A Coulomb centre in an anisotropic trap

(a) A particle in three dimensions has H = p₁² + p₂² + 4p₃² − 2/r + y²/16 + z²/16, with ħ = 1 and momenta p₁, p₂, p₃ along x, y, z. Enclose its lowest energy E₀.
(b) As in (a), with H = p₁² + p₂² + 4p₃² − 2/r + x²/16 + y²/16 + z²/16.

Bounds are rounded outwards (lower ones down, upper ones up). Gaps and percentages come from the rounded numbers as printed.

(a) Split the coefficient of pᵢ² as sᵢ² + tᵢ². Expanding Σ‖(sᵢ∂ᵢ + κxᵢ/r)ψ‖² ≥ 0 gives Σsᵢ²pᵢ² ≥ (κ/r)Σsᵢ(1 − xᵢ²/r²) − κ², and the last sum is at least that of the two smallest sᵢ, so κ can be set to cancel the Coulomb term. The rest of each kinetic term goes to the trap, as t²p² + w²x² ≥ tw.

All of the kinetic energy: s = (1, 1, 2) needs κ = 2/(1 + 1) = 1, so E₀ ≥ −1.

One share for all axes: s = (24/25, 24/25, 48/25) leaves t = (7/25, 7/25, 14/25), and needs κ = 2/(24/25 + 24/25) = 25/24, so E₀ ≥ −625/576 + 7/100 + 7/50 > −0.876.

A share for each axis: s = (1, 24/25, 6/5) leaves t = (0, 7/25, 8/5), and needs κ = 2/(24/25 + 1) = 50/49, so E₀ ≥ −2500/2401 + 7/100 + 2/5 > −0.572.

A radial state sees the averages over the axes, 2(−∇² + V) with V = r²/48 − 1/r; call the bracket's lowest level ε. Take ψ = (1 + r)φ with φ = e^(−r), so that ψ′/φ = −r. Averaging over the normalized φ², ⟨rⁿ⁺¹⟩/⟨rⁿ⟩ = (n + 3)/2, so ⟨1/r⟩ = 1, ⟨r⟩ = 3/2, ⟨r²⟩ = 3, ⟨r³⟩ = 15/2 and ⟨r⁴⟩ = 45/2. Then
  norm = ⟨r² + 2r + 1⟩ = 3 + 3 + 1 = 7
  kinetic = ⟨r²⟩ = 3
  potential = ⟨r⁴/48 + r³/24 + r²/48 − r − 2 − 1/r⟩ = 15/32 + 5/16 + 1/16 − 3/2 − 2 − 1 = −117/32
and ε ≤ (3 − 117/32)/7 = −3/32 < −0.093. Hence, from the unrounded value, E₀ ≤ 2ε ≤ −3/16 < −0.187.

So −0.572 ≤ E₀ ≤ −0.187, a gap of 40% of the kinetic energy (0.957). Numerically (uncertified) E₀ ≈ −0.3109. On the same scale the lower bounds −1.000, −0.876 and −0.572 miss it by 72%, 59% and 27%, and the upper by 13%.

(b) All of the kinetic energy: s = (1, 1, 2) needs κ = 2/(1 + 1) = 1, so E₀ ≥ −1.

One share for all axes: s = (12/13, 12/13, 24/13) leaves t = (5/13, 5/13, 10/13), and needs κ = 2/(12/13 + 12/13) = 13/12, so E₀ ≥ −169/144 + 5/52 + 5/52 + 5/26 = −1477/1872 > −0.79.

A share for each axis: s = (24/25, 24/25, 6/5) leaves t = (7/25, 7/25, 8/5), and needs κ = 2/(24/25 + 24/25) = 25/24, so E₀ ≥ −625/576 + 7/100 + 7/100 + 2/5 = −7849/14400 > −0.55.

A radial state sees the averages over the axes, 2(−∇² + V) with V = r²/32 − 1/r; call the bracket's lowest level ε. Take ψ = (1 + 2r/3)φ with φ = e^(−r), so that ψ′/φ = −2r/3 − 1/3. Averaging over the normalized φ², ⟨rⁿ⁺¹⟩/⟨rⁿ⟩ = (n + 3)/2, so ⟨1/r⟩ = 1, ⟨r⟩ = 3/2, ⟨r²⟩ = 3, ⟨r³⟩ = 15/2 and ⟨r⁴⟩ = 45/2. Then
  norm = ⟨4r²/9 + 4r/3 + 1⟩ = 4/3 + 2 + 1 = 13/3
  kinetic = ⟨4r²/9 + 4r/9 + 1/9⟩ = 4/3 + 2/3 + 1/9 = 19/9
  potential = ⟨r⁴/72 + r³/24 + r²/32 − 4r/9 − 4/3 − 1/r⟩ = 5/16 + 5/16 + 3/32 − 2/3 − 4/3 − 1 = −73/32
and ε ≤ (19/9 − 73/32)/(13/3) = −49/1248 < −0.03. Hence, from the unrounded value, E₀ ≤ 2ε ≤ −49/624 < −0.07.

So −0.55 ≤ E₀ ≤ −0.07, a gap of 46% of the kinetic energy (1.05). Numerically (uncertified) E₀ ≈ −0.242. On the same scale the lower bounds −1.00, −0.79 and −0.55 miss it by 72%, 52% and 29%, and the upper by 16%.